Be³⁺ in a spherical cavity with a screening cloud and a Robin wall: local-energy bounds

In atomic units, H = −½∇² − 4/r + 3 − 0.25r² acts in the 3D continuum region r < 2, with ∂ψ/∂r = −ψ at r = 2. The terms after the first two are the potential of a uniform cloud of charge −4 that fills the ball. Bound E, the lowest level with ℓ = 1, from both sides. Levels are counted within that sector.

Bounds are rounded outwards (lower ones down, upper ones up). Gaps come from the printed numbers.

Put r = 2x and write the radial function as r f(x). On 0 < x < 1,
  Hf = [−x f″ − 4f′ − (16 − 24x + 8x³)f]/(8x).
The boundary condition is f′(1) = −3f(1). If f > 0 inside, E lies between the extremes of the local energy e = Hf/f (Barta). For e to stay finite, f needs f′(0) = −4f(0) (the cusp).

For f = a₀ + a₁x + a₂x² that means 4a₀ + a₁ = 0 and 3a₀ + 4a₁ + 5a₂ = 0, so f = 5 − 20x + 13x². It has a zero between 0 and 1/2, since f(1/2) = −7/4, and gives no bound.

Degree 5 allows:
  f = 23 − 92x + 180x² − 194x³ + 109x⁴ − 25x⁵,
  f′ = −92 + 360x − 582x² + 436x³ − 125x⁴,
  f″ = 360 − 1164x + 1308x² − 500x³,
  8x·Hf = 224x − 1596x² + 4188x³ − 4664x⁴ + 1576x⁵ + 952x⁶ − 872x⁷ + 200x⁸,
  e = (56 − 399x + 1047x² − 1166x³ + 394x⁴ + 238x⁵ − 218x⁶ + 50x⁷)/(46 − 184x + 360x² − 388x³ + 218x⁴ − 50x⁵).
Expand both polynomials in x^j(1 − x)^(7 − j):
j | numerator | denominator | ratio
0 | 56 | 46 | 1.22
1 | −7 | 138 | −0.05
2 | −171 | 222 | −0.77
3 | 44 | 262 | 0.17
4 | 180 | 196 | 0.92
5 | 85 | 82 | 1.04
6 | 9 | 20 | 0.45
7 | 2 | 2 | 1.00
The denominators are positive, so f has no other zero and e is a weighted mean of the ratios. Rows 2 and 0, rounded outwards, prove −0.78 ≤ E ≤ 1.22. Subdivision sharpens that to 0.09 ≤ E ≤ 1.22, with e least near x = 0.39.

Degree 7 does better:
  f = 30 − 120x + 250x² − 341x³ + 319x⁴ − 198x⁵ + 73x⁶ − 12x⁷,
  f′ = −120 + 500x − 1023x² + 1276x³ − 990x⁴ + 438x⁵ − 84x⁶,
  f″ = 500 − 2046x + 3828x² − 3960x³ + 2190x⁴ − 504x⁵,
  8x·Hf = 140x − 742x² + 2284x³ − 4408x⁴ + 4882x⁵ − 2352x⁶ − 608x⁷ + 1296x⁸ − 584x⁹ + 96x¹⁰,
  e = (70 − 371x + 1142x² − 2204x³ + 2441x⁴ − 1176x⁵ − 304x⁶ + 648x⁷ − 292x⁸ + 48x⁹)/(120 − 480x + 1000x² − 1364x³ + 1276x⁴ − 792x⁵ + 292x⁶ − 48x⁷).
Expand both polynomials in x^j(1 − x)^(9 − j):
j | numerator | denominator | ratio
0 | 70 | 120 | 0.583
1 | 259 | 600 | 0.432
2 | 694 | 1480 | 0.469
3 | 1282 | 2276 | 0.563
4 | 1243 | 2332 | 0.533
5 | 789 | 1648 | 0.479
6 | 396 | 804 | 0.493
7 | 144 | 256 | 0.563
8 | 25 | 48 | 0.521
9 | 2 | 4 | 0.500
Rows 1 and 0, rounded outwards, prove 0.431 ≤ E ≤ 0.584. Subdivision sharpens that to 0.495 ≤ E ≤ 0.584, with e least near x = 0.25.

The next level in the sector is Δ ≈ 2.52 higher. Polynomials fitted to flatten e about a numerical solution's energy, checked exactly, give:
degree | lower | upper | gap/Δ | seconds
4 | −0.8 | 1.8 | 1.0 | 0.008
6 | 0.44 | 0.58 | 0.056 | 0.008
8 | 0.5114 | 0.5136 | 8.7e-4 | 0.02
10 | 0.5124943 | 0.5124974 | 1.2e-6 | 0.02
13 | 0.512495816 | 0.512495880 | 2.5e-8 | 0.03

At E ≈ 0.5125 the eigenfunction's series begins 1 − 4x + 8.39x² − 11.9x³ + 12.5x⁴ − 10.1x⁵, and f/30 begins 1 − 4x + 8.33x² − 11.4x³ + 10.6x⁴ − 6.6x⁵. The printed f of degree 7 has ⟨r⟩ ≈ 1.253, against 1.251 for the eigenfunction (both uncertified). Its bounds are 0.035 Δ apart, while its mean energy is only 5.0e-6 Δ above E (from unrounded values).

Local-energy bounds on the same level with ∂ψ/∂r = −σψ at r = 2:
σ | lower | upper
0 | 0.0945 | 0.0946
0.5 | 0.3493 | 0.3494
5 | 0.8871 | 0.8872
∞ (ψ = 0) | 1.0650 | 1.0651